Branching on symmetry in a 2-RDM bound: 8 electrons in 7 orbitals of carbonyl ylide with its O–C3 bond stretched to 1.70 Å

Carbonyl ylide (C₂H₄O, SMILES C=[O+][CH2-], with its heavy atoms numbered from the left), with its O–C3 bond stretched from 1.29 to 1.70 Å. Bond lengths in Å: C1–O 1.28; C3–H6 1.08. We keep 8 electrons in 7 localized RHF/6-31G* orbitals, and freeze the other 16. Filled in the mean field: 1 = σ(O–C3), 2 = σ(C3–H6), 3 = π(C1–O), 4 = p(C3). Empty: 5 = π*(C1–O), 6 = σ*(O–C3), 7 = σ*(C3–H6).

H = Σ h_pq E_pq + ½ Σ (pq|rs)(E_pq E_rs − δ_qr E_ps), where E_pq = a_p†a_q + b_p†b_q, and a and b annihilate up and down electrons. Our bounds are for this finite model, defined by these rounded integrals, with h_pq = h_qp, (pq|rs) = (qp|rs) = (rs|pq) and all others zero. Repulsion integrals under 12 were replaced by their mean field. All energies are in millihartree.
h11 = −4092, h22 = −3295, h33 = −3217, h44 = −2796, h55 = −2537, h66 = −3183, h77 = −2372, h12 = −94, h16 = −122, h17 = 41, h26 = 123, h27 = −355, h34 = −190, h35 = 530, h45 = −161, h67 = 193
(11|11) = 814, (11|22) = 320, (11|33) = 560, (11|44) = 364, (11|55) = 439, (11|66) = 555, (11|77) = 320, (22|22) = 694, (22|33) = 225, (22|44) = 441, (22|55) = 234, (22|66) = 465, (22|77) = 643, (33|33) = 592, (33|44) = 272, (33|55) = 489, (33|66) = 369, (33|77) = 224, (44|44) = 472, (44|55) = 278, (44|66) = 473, (44|77) = 427, (55|55) = 491, (55|66) = 329, (55|77) = 231, (66|66) = 627, (66|77) = 461, (77|77) = 646
(13|13) = 44, (14|14) = 12, (15|15) = 21, (16|16) = 126, (24|24) = 42, (26|26) = 38, (27|27) = 154, (34|34) = 15, (35|35) = 143, (45|45) = 62, (46|46) = 28, (47|47) = 24, (67|67) = 31
(11|12) = 16, (11|16) = 141, (11|17) = −31, (11|26) = −44, (11|27) = 63, (11|34) = 46, (11|35) = −167, (11|67) = −34, (22|16) = −75, (22|17) = 28, (22|26) = 16, (22|27) = 14, (22|34) = 21, (22|35) = −22, (22|45) = 91, (33|16) = 123, (33|17) = −25, (33|26) = −26, (33|27) = 30, (33|35) = −112, (33|45) = −64, (33|67) = −22, (44|16) = −63, (44|27) = 91, (44|34) = 24, (44|35) = −26, (44|45) = 85, (55|16) = 73, (55|17) = −16, (55|26) = −18, (55|27) = 32, (55|34) = −15, (55|45) = −70, (55|67) = −14, (66|12) = 16, (66|16) = −38, (66|26) = −19, (66|27) = 115, (66|34) = 38, (66|35) = −87, (66|45) = 72, (77|16) = −73, (77|17) = 27, (77|27) = −13, (77|34) = 21, (77|35) = −25, (77|45) = 87
(12|26) = −14, (12|27) = 15, (13|14) = 15, (13|15) = −28, (13|36) = 16, (13|56) = −16, (14|46) = −14, (15|36) = −12, (16|17) = −20, (16|27) = −27, (16|35) = −59, (16|45) = −46, (17|35) = 12, (24|25) = 16, (24|47) = 28, (26|67) = 29, (27|45) = 28, (34|35) = −39, (34|45) = 17, (35|45) = −21

We want a narrow window on the energy E of the lowest singlet. Does symmetry help more than further positivity conditions? The variational 2-RDM (two-electron reduced density matrix) lower bound, or bootstrap, is a semidefinite program. Its unknowns are the one- and two-body moments (expectation values), and it minimizes ⟨H⟩ under conditions that the true state meets. The moments that it finds, the minimizer, need not be those of any state. They can be taken real, and averaged over spin rotations and the changes of orbitals' signs that leave H unchanged. We start with the sum rules ⟨N⟩ = 8, ⟨E_pq N⟩ = 8⟨E_pq⟩ and ⟨S²⟩ = 0, and with ⟨O†O⟩ ≥ 0 for every O that removes two electrons (the P condition), adds two (Q) or moves one (G). Our plan from the start is to branch on a symmetry. In the first step we compare that with some cheap conditions, and then we set a target for the gap. At each later step we try further conditions, going on to larger ones, up to a limit, if none gains much. We shortlist them by their results, and from that list keep the cheapest that meets the target, or else the cheapest that gains at least nine tenths as much as the best.

For orbital 1, say, α1 = a1†a1, β1 = b1†b1, α1′ = 1 − α1, n1 = E11, m1 = 2 − n1, S1 is its spin, and z1, s1 and d1 project on zero, single and double occupation. A configuration lists the number of electrons in each orbital. The upper bound comes from a trial state, here the lowest singlet eigenvector, at −15817.465. Its main configurations, with their weights rounded down, are 2222000 81.1%, 2221100 6.3%, 2220200 3.0%, 2202200 2.0%, 2211200 2.0%, 1221110 1.9%. Numbers are computed in floating point unless they are called proved. Proved bounds are rounded outwards. Unproved energies and gains can be off by 1 in their last digit, as we round them so that they add up. Working uses the printed numbers, an expectation value given without working uses the unrounded moments, and a 0 may be a small number rounded.

Step 1. P, Q and G give −15828.206, which leaves a gap of 10.741. We show a few of the moments, rounded, in units of 10⁻⁴. We mostly pick ones that differ a lot from the trial state's, or that a test below depends on.
moment | meaning | trial state | minimizer
m4 | holes in p(C3) | 1844 | 2140
z4 | p(C3) empty | 379 | 453
n6n7 | electrons in σ*(O–C3) times electrons in σ*(C3–H6) | 19 | 264
S4·S5 | spin correlation of p(C3) and π*(C1–O) | −643 | −776
S5·S6 | spin correlation of π*(C1–O) and σ*(O–C3) | −21 | −117
E54 | an electron from p(C3) to π*(C1–O) | −2626 | −2447
E61² | a pair from σ(O–C3) to σ*(O–C3) | −1421 | −1699
Against the trial state, the minimizer changes the terms of H that move no electrons by +15.20. Among the others, it saves most on moving an electron from p(C3) to π*(C1–O) (−7.39), then a pair from σ(O–C3) to σ*(O–C3) (−3.50), then two electrons from σ(O–C3) and π(C1–O) to π*(C1–O) and σ*(O–C3) (−2.59).
With K = n5 + n6 + n7 electrons excited, ⟨K(K − 1)⟩/⟨K⟩ would be 1 for double excitations alone. It is 0.90 in the trial state and 1.28 in the minimizer, whose excitations come in larger bunches.

To find the numbered tests, we scan thousands of simple inequalities at the minimizer, and pick a few that it breaks, favouring short ones with a large estimated gain. For contrast, we sometimes add one that it meets.

(1) An odd number of electrons in π(C1–O) and π*(C1–O) leaves a net spin. With Y = m3 − n5 + 1 and T = S3 + 2 S4 + S5, Y + 2Tz is odd, so its square is at least 1, and averaging over rotations gives 3Y² + 4T² ≥ 3.
⟨Y²⟩ = ⟨1 + 3 m3 − n5 + 2 z3 + 2 d5 − 2 m3n5⟩ = 10000 + 3(803) − 2757 + 2(255) + 2(799) − 2(1570) = 8620
⟨T²⟩ = ⟨¾ s3 + 3 s4 + ¾ s5 + 4 S3·S4 + 2 S3·S5 + 4 S4·S5⟩ = ¾(293) + 3(1234) + ¾(1158) + 4(−193) + 2(−23) + 4(−776) ≈ 868
⟨3Y² + 4T² − 3⟩ = 3(8620) + 4(868) − 30000 = −668, which is impossible. The trial state gives 74.

Erdahl's T1 condition is ⟨O†O + OO†⟩ ≥ 0 for any sum O of products of three annihilators. The three-body terms cancel. T2 is like T1, but for products of a creator followed by two annihilators. Three sets in braces give the orbitals for each of O's three factors. Doublet or quartet limits O to that spin. We can ask that a few orbitals have a positive reduced density matrix, with only the electron numbers and spins that the other orbitals can complete. Its higher moments are new unknowns, shared with any other condition on those orbitals.
A condition's cost is its number of Lagrange multipliers: one for an equation or inequality, and r(r + 1)/2 for each spin block with r rows, which makes 3724 for P, Q and G. Its least eigenvalue is that of its matrix at the current minimizer, in the moments' units, with a row for each distinct product of operators. Its gain is the rise in the bound when we add it and solve again. A density matrix has a row for each allowed state. Higher moments are chosen to make the least eigenvalue as large as possible, even where kept conditions share them.
To search for good orbitals for a type of condition, we estimate the gains of many choices, solve with up to three of the most promising, and list the best. Other candidates may just take the orbitals of a numbered test. In all we solve with 11 conditions, and list 6.
condition | cost | least eigenvalue | gain
density matrix of {3,4,5} | 105 | −5.8 | 1.801
(1) for every choice of orbitals | 105 | – | 0.161
T2 on {4,5}†{1,3}{4,5} | 172 | −76 | 0.870
quartet T1 | 630 | −40 | 1.092
T1 on {6,7}{2,4,7}{1,2,4,5,7} | 808 | −82 | 2.768
quartet T2 on {1,3,4,5}†{1,4,5,6}{3,4,5,6} | 820 | −112 | 2.646

Now consider symmetry. Every term of H changes the number of electrons in {3,4,5} by an even amount, so an eigenstate can be taken to have a definite parity there, which is that of the number of singly occupied orbitals.
{3,4,5} is even in the trial state, which requires four inequalities. The minimizer does worst on s3 − s4 + s5 ≥ 0, with ⟨s3 − s4 + s5⟩ = 293 − 1234 + 1158 = 217, which passes this test.

We can add the density matrix of such a set with both parities, or branch: solve once with only its even states and once with only its odd ones, and take the lower of the two bounds.
orbitals | both parities | even | odd | gain
{3,4,5} | −15826.405 | −15826.361 | −15670.385 | 1.845
As planned, we branch on {3,4,5}, which gains less than the best of the conditions above, even though we put a low cap on their cost. The density matrix with both parities already gives 1.801 of that gain. Adding all of T1 instead would gain 7.460 at a cost of 6958. The odd branch is already above the trial state, so only the even one needs more work, and its gap is 8.896. We set a target of 0.7. From now on, a density matrix keeps only the states that can occur in that branch.

Step 2.
moment | meaning | trial state | minimizer
z1 | σ(O–C3) empty | 61 | 99
m2n6 | holes in σ(C3–H6) times electrons in σ*(O–C3) | 34 | 238
S1·S2 | spin correlation of σ(O–C3) and σ(C3–H6) | 0 | 14
S1·S5 | spin correlation of σ(O–C3) and π*(C1–O) | 16 | 73
E54 | an electron from p(C3) to π*(C1–O) | −2626 | −2557
⟨K(K − 1)⟩/⟨K⟩ is 1.22, against 0.90 in the trial state.

The negative eigenvalues of the whole T1 matrix, over spin orbitals, add up to −2039 in those units, with most weight on products of the orbitals 247 (12%), 267 (7%), 257 (5%) and 156 (5%). Those of T2 add up to −11758, led by 4†15 (3%), 5†46 (3%), 4†16 (2%) and 1†27 (2%).

(2) W = 5 S1·S6 − 3 S1·S5 vanishes unless σ(O–C3) has an unpaired electron. If only orbital 6 has one too, W ≥ −15/4, and if only 5 has, W ≥ −¾. If both have, W is ½ in the quartet and −4 or 3 in the doublets. So W ≥ −4 s1.
⟨4 s1 + 5 S1·S6 − 3 S1·S5⟩ = 4(364) + 5(−267) − 3(73) = −98, which is impossible. The trial state gives 97. Mixing in 98/195 ≈ 50% of the trial state would repair it, so alone it can close at most that much of the gap.

(3) The spin of σ(O–C3) can couple to σ(C3–H6) only while that holds one electron, and S1·S2 is −¾ in a singlet and ¼ in a triplet. So S1·S2 ≤ ¼ s2.
⟨¼ s2 − S1·S2⟩ = ¼(11) − 14 = −11.25, which is impossible. The trial state gives 5.9.

Braces limit O to some orbitals. A triangle inequality says that the probabilities of an occupation pattern on three spin orbitals and of its opposite have a nonnegative sum.
We solve with 13 conditions, and list 9.
condition | cost | least eigenvalue | gain
(2) alone | 1 | – | 0.074
density matrix of {1,2} | 15 | −6.8 | 0.035
(3) for every choice of orbitals | 42 | – | 0.039
density matrix of {2,6,7} | 105 | −3.7 | 1.264
T1 on {1,2,6,7} | 220 | −42 | 1.722
density matrices of {1,4,5}, {2,4,7} and {2,6,7} | 315 | −6.9 | 2.661
all triangle inequalities | 728 | −8.2 | 0.061
T1 on {6,7}{2,4,7}{1,2,4,5,7} | 808 | −50 | 2.221
quartet T2 on {2,4,6,7}†{1,2,6,7}{2,4,6,7} | 820 | −37 | 1.868
We keep the density matrices of {1,4,5}, {2,4,7} and {2,6,7}, and the gap falls to 6.235.

Step 3.
moment | meaning | trial state | minimizer
m1n6 | holes in σ(O–C3) times electrons in σ*(O–C3) | 572 | 691
m1n7 | holes in σ(O–C3) times electrons in σ*(C3–H6) | 28 | 152
m2n5 | holes in σ(C3–H6) times electrons in π*(C1–O) | 57 | 270
n5n7 | electrons in π*(C1–O) times electrons in σ*(C3–H6) | 60 | 246
E54 | an electron from p(C3) to π*(C1–O) | −2626 | −2589
⟨K(K − 1)⟩/⟨K⟩ is 1.13, against 0.90 in the trial state.

The negative eigenvalues of T1 add up to −1442, led by 247 (13%), 257 (8%), 167 (8%) and 146 (6%). Those of T2 add up to −7291, led by 4†16 (3%), 5†46 (3%), 4†15 (2%) and 2†16 (2%).

(4) X = n6 + n7 − m1, the electrons in σ(O–C3), σ*(O–C3) and σ*(C3–H6) less 2, takes integer values, so X² ≥ X.
⟨X⟩ = ⟨n6 + n7 − m1⟩ = 643 + 215 − 535 = 323
⟨X²⟩ = ⟨m1 + n6 + n7 + 2 z1 + 2 d6 + 2 d7 − 2 m1n6 − 2 m1n7 + 2 n6n7⟩ = 535 + 643 + 215 + 2(86) + 2(124) + 2(85) − 2(691) − 2(152) + 2(81) = 459
⟨½X(X − 1)⟩ = ½(459) − ½(323) = 68, so it holds. The trial state gives 113.

(5) An odd number of electrons in σ(O–C3), σ*(O–C3) and σ*(C3–H6) leaves a net spin. With Y = m1 − n6 − n7 + 1 and T = S1 + S6 + S7, Y + 2Tz is odd, so 3Y² + 4T² ≥ 3.
⟨Y²⟩ = ⟨1 + 3 m1 − n6 − n7 + 2 z1 + 2 d6 + 2 d7 − 2 m1n6 − 2 m1n7 + 2 n6n7⟩ = 10000 + 3(535) − 643 − 215 + 2(86) + 2(124) + 2(85) − 2(691) − 2(152) + 2(81) = 9813
⟨T²⟩ = ⟨¾ s1 + ¾ s6 + ¾ s7 + 2 S1·S6 + 2 S1·S7 + 2 S6·S7⟩ = ¾(364) + ¾(395) + ¾(45) + 2(−268) + 2(−6) + 2(−4) = 47
⟨3Y² + 4T² − 3⟩ = 3(9813) + 4(47) − 30000 = −373, which is impossible. The trial state gives 74.

T2′ extends T2 by letting each of its two squares add its own single annihilators, on any of the same orbitals, to O.
We solve with 19 conditions, and list 10.
condition | cost | least eigenvalue | gain
(5) for every choice of orbitals | 35 | – | 0.068
density matrix of {1,6,7} | 105 | −1.1 | 0.111
density matrix of {1,2,6} | 105 | −1.3 | 0.120
T1 on {1,2,6,7} | 220 | −25 | 0.462
density matrices of {1,2,6}, {1,4,6} and {2,4,5} | 315 | −1.6 | 0.320
T1 on {6,7}{2,4,7}{1,2,4,5,7} | 808 | −36 | 0.774
quartet T2 on {1,3,5,6}†{1,4,5,6}{3,4,5,6} | 820 | −28 | 0.662
T1 on {1,2,4,6,7} | 875 | −32 | 0.966
density matrices of {1,2,6,7} and {2,4,6,7} | 1328 | −2.4 | 2.222
T2′ on {1,3,4,5}†{1,6}{1,3,5} | 1695 | −35 | 0.460
We keep the density matrices of {1,2,6,7} and {2,4,6,7}, and the gap falls to 4.013.

Step 4.
moment | meaning | trial state | minimizer
m2m3 | holes in σ(C3–H6) times holes in π(C1–O) | 12 | 199
m2n5 | holes in σ(C3–H6) times electrons in π*(C1–O) | 57 | 266
E54 | an electron from p(C3) to π*(C1–O) | −2626 | −2570
E76n5 | an electron from σ*(O–C3) to σ*(C3–H6), times electrons in π*(C1–O) | −55 | −129
E51E63 | electrons from σ(O–C3) to π*(C1–O) and from π(C1–O) to σ*(O–C3) | −308 | −88
Against the trial state, the minimizer changes the terms of H that move no electrons by +7.63. Among the others, it saves most on moving two electrons from σ(O–C3) and π(C1–O) to π*(C1–O) and σ*(O–C3) (−2.11), then an electron from p(C3) to π*(C1–O) (−1.63), then an electron from σ(O–C3) to σ*(O–C3) (−1.33).
⟨K(K − 1)⟩/⟨K⟩ is 1.10, against 0.90 in the trial state.

The negative eigenvalues of T1 add up to −1018, led by 257 (16%), 346 (6%), 455 (6%) and 247 (6%). Those of T2 add up to −5980, led by 5†46 (4%), 5†36 (4%), 3†25 (3%) and 5†16 (3%).

(6) This tests the amplitude for moving an electron from σ*(O–C3) to σ*(C3–H6) with the T1 operators u = a2a5a7 and v = a2a5a6, writing (u,v) for ⟨u†v + vu†⟩.
(u,u) = ⟨α2α5α7 + α2′α5′α7′⟩ = ⟨½ m2 − ¼ m2n5 − ¼ m2n7 + ¼ n5n7 + ⅓ S2·S5 + ⅓ S2·S7 + ⅓ S5·S7⟩ = ½(187) − ¼(266) − ¼(316) + ¼(190) + ⅓(−5) + ⅓(−13) + ⅓(−2) ≈ −11.2, which is already impossible
(v,v) = ⟨α2α5α6 + α2′α5′α6′⟩ = ⟨½ m2 − ¼ m2n5 − ¼ m2n6 + ¼ n5n6 + ⅓ S2·S5 + ⅓ S2·S6 + ⅓ S5·S6⟩ = ½(187) − ¼(266) − ¼(57) + ¼(603) + ⅓(−5) + ⅓(−6) + ⅓(−16) = 154.5
(u,v) = ⟨−a7†a6α2′ + a7†a6α5⟩ = ⟨−⅙ E76m2 + ⅙ E76n5 − ⅙ E72E26 − ⅙ E56E75⟩ = −⅙(−17) + ⅙(−129) − ⅙(2) − ⅙(58) ≈ −28.7
For O = 6u + v, (O,O) = 36(−11.2) + 154.5 + 12(−28.7) ≈ −593, which is impossible. The trial state gives 285.

We solve with 7 conditions, and list 6.
condition | cost | least eigenvalue | gain
T1 on {2,5,6,7} | 220 | −16 | 0.046
density matrix of {1,3,4,5} | 259 | −1.5 | 1.201
density matrices of {1,5,6}, {2,3,7} and {2,4,5} | 315 | −2.8 | 0.460
all triangle inequalities | 728 | −11 | 0.025
density matrix of {2,5,6,7} | 866 | −0.69 | 0.158
quartet T2 on {1,3,4,5}†{1,3,5,6}{3,4,5,6,7} | 1596 | −52 | 1.273
We keep the density matrix of {1,3,4,5}, and the gap falls to 2.812.

Step 5.
moment | meaning | trial state | minimizer
m2m3 | holes in σ(C3–H6) times holes in π(C1–O) | 12 | 192
m2n5 | holes in σ(C3–H6) times electrons in π*(C1–O) | 57 | 263
E61 | an electron from σ(O–C3) to σ*(O–C3) | −1313 | −1335
E61² | a pair from σ(O–C3) to σ*(O–C3) | −1421 | −1522
E52E24 | electrons from σ(C3–H6) to π*(C1–O) and from p(C3) to σ(C3–H6) | −18 | −60
⟨K(K − 1)⟩/⟨K⟩ is 1.05, against 0.90 in the trial state.

The negative eigenvalues of T1 add up to −690, led by 257 (19%), 247 (7%), 455 (6%) and 146 (5%). Those of T2 add up to −4240, led by 3†25 (4%), 5†16 (4%), 5†46 (3%) and 5†36 (2%).

(7) This tests the amplitude for moving an electron from p(C3) to π*(C1–O) with the T1 operators u = a2b4a7, v = a2b5a7, w = b2a4a7 and x = b2a5a7.
(u,u) = ⟨α2β4α7 + α2′β4′α7′⟩ = ⟨½ n7 + ¼ m2m4 − ¼ m2n7 − ¼ m4n7 − ⅓ S2·S4 + ⅓ S2·S7 − ⅓ S4·S7⟩ = 10
(v,v) = ⟨α2β5α7 + α2′β5′α7′⟩ = ⟨½ m2 − ¼ m2n5 − ¼ m2n7 + ¼ n5n7 − ⅓ S2·S5 + ⅓ S2·S7 − ⅓ S5·S7⟩ = −2, which is already impossible
(w,w) = ⟨β2α4α7 + β2′α4′α7′⟩ = ⟨½ n7 + ¼ m2m4 − ¼ m2n7 − ¼ m4n7 − ⅓ S2·S4 − ⅓ S2·S7 + ⅓ S4·S7⟩ = 17
(x,x) = ⟨β2α5α7 + β2′α5′α7′⟩ = ⟨½ m2 − ¼ m2n5 − ¼ m2n7 + ¼ n5n7 − ⅓ S2·S5 − ⅓ S2·S7 + ⅓ S5·S7⟩ = 3
(u,v) = ⟨−b5†b4α2′ + b5†b4α7⟩ = ⟨−⅓ E54m2 + ⅓ E54n7 + ⅙ E52E24 + ⅙ E74E57⟩ = −5
(u,w) = ⟨−a2†b4†b2a4⟩ = ⟨⅔ S2·S4⟩ = 0
(u,x) = ⟨−a5†b2†b4a2⟩ = ⟨⅙ E54m2 − ⅓ E52E24⟩ = 14
(v,w) = ⟨−a2†b5†b2a4⟩ = ⟨⅙ E54m2 − ⅓ E52E24⟩ = 14
(v,x) = ⟨−a2†b5†b2a5⟩ = ⟨⅔ S2·S5⟩ = −3
(w,x) = ⟨−a5†a4β2′ + a5†a4α7⟩ = ⟨−⅓ E54m2 + ⅙ E54n7 + ⅙ E52E24 − ⅙ E74E57⟩ = −12
For O = u + v − w − x, (O,O) = 10 + (−2) + 17 + 3 + 2(−5) − 2(0) − 2(14) − 2(14) − 2(−3) + 2(−12) = −56, which is impossible. The trial state gives 43.

We solve with 20 conditions, and list 12. From a long list like this one we also drop some at random, but never the best of all.
condition | cost | least eigenvalue | gain
(7) with any coefficients | 10 | −14 | 0.039
density matrix of {2,4,5} | 105 | −1.3 | 0.067
density matrices of {1,5,6}, {2,3,5}, {2,3,7} and {2,4,5} | 420 | −2.3 | 0.167
density matrix of {2,4,5,7} | 861 | −0.74 | 0.224
quartet T2 on {1,3,4,5}†{1,3,5,6}{3,4,5,6,7} | 1596 | −28 | 0.361
T1 on {2,3,4,5,6,7} | 2695 | −31 | 0.217
quartet T2 on {2,3,4,5}†{1,3,4,5,6,7}{2,3,4,5,6,7} | 3570 | −31 | 0.390
all of T1 | 6958 | −45 | 0.770
quartet T2 | 10878 | −42 | 1.116
T2′ on {1,2,4,5,6,7}†{4,5,6}{2,3,4,5,6} | 11355 | −37 | 0.429
T2 on {1,2,3,4,5,6,7}†{3,4,5}{1,4,5,6} | 11886 | −40 | 0.699
T2′ on {1,2,3,4,5,6,7}†{4,5}{1,3,4,5,6,7} | 13951 | −46 | 0.888
We keep quartet T2, and the gap falls to 1.696.

In one more step we solve with 3 conditions, but the one that we would keep narrows the gap by only 5%. We stop without it.

The bound falls short of the target. Without branching, the same additions and the density matrix of {3,4,5} with both parities would leave 1.843. For comparison, the even branch would leave 3.167 with all of T1 at a cost of 6958, or 0.388 with all of T2′ at a cost of 74781.

For the conditions that we kept, the Lagrange multipliers write H as a constant plus terms with nonnegative expectation values (a sum-of-squares certificate, too long to print). Rounding them and the trial state, checking in exact arithmetic and rounding the result outwards proves that the odd branch is at least −15670.385, and that −15819.161 ≤ E ≤ −15817.464.
Evaluating the certificate in the trial state shows where the remaining gap is, rounded so as to add up: 0.009 in P, 0.130 in Q, 0.838 in G, 0.001 in the density matrix of {3,4,5}, 0.001 in the density matrices of {1,4,5}, {2,4,7} and {2,6,7}, 0.154 in the density matrices of {1,2,6,7} and {2,4,6,7}, 0.044 in the density matrix of {1,3,4,5} and 0.519 in quartet T2.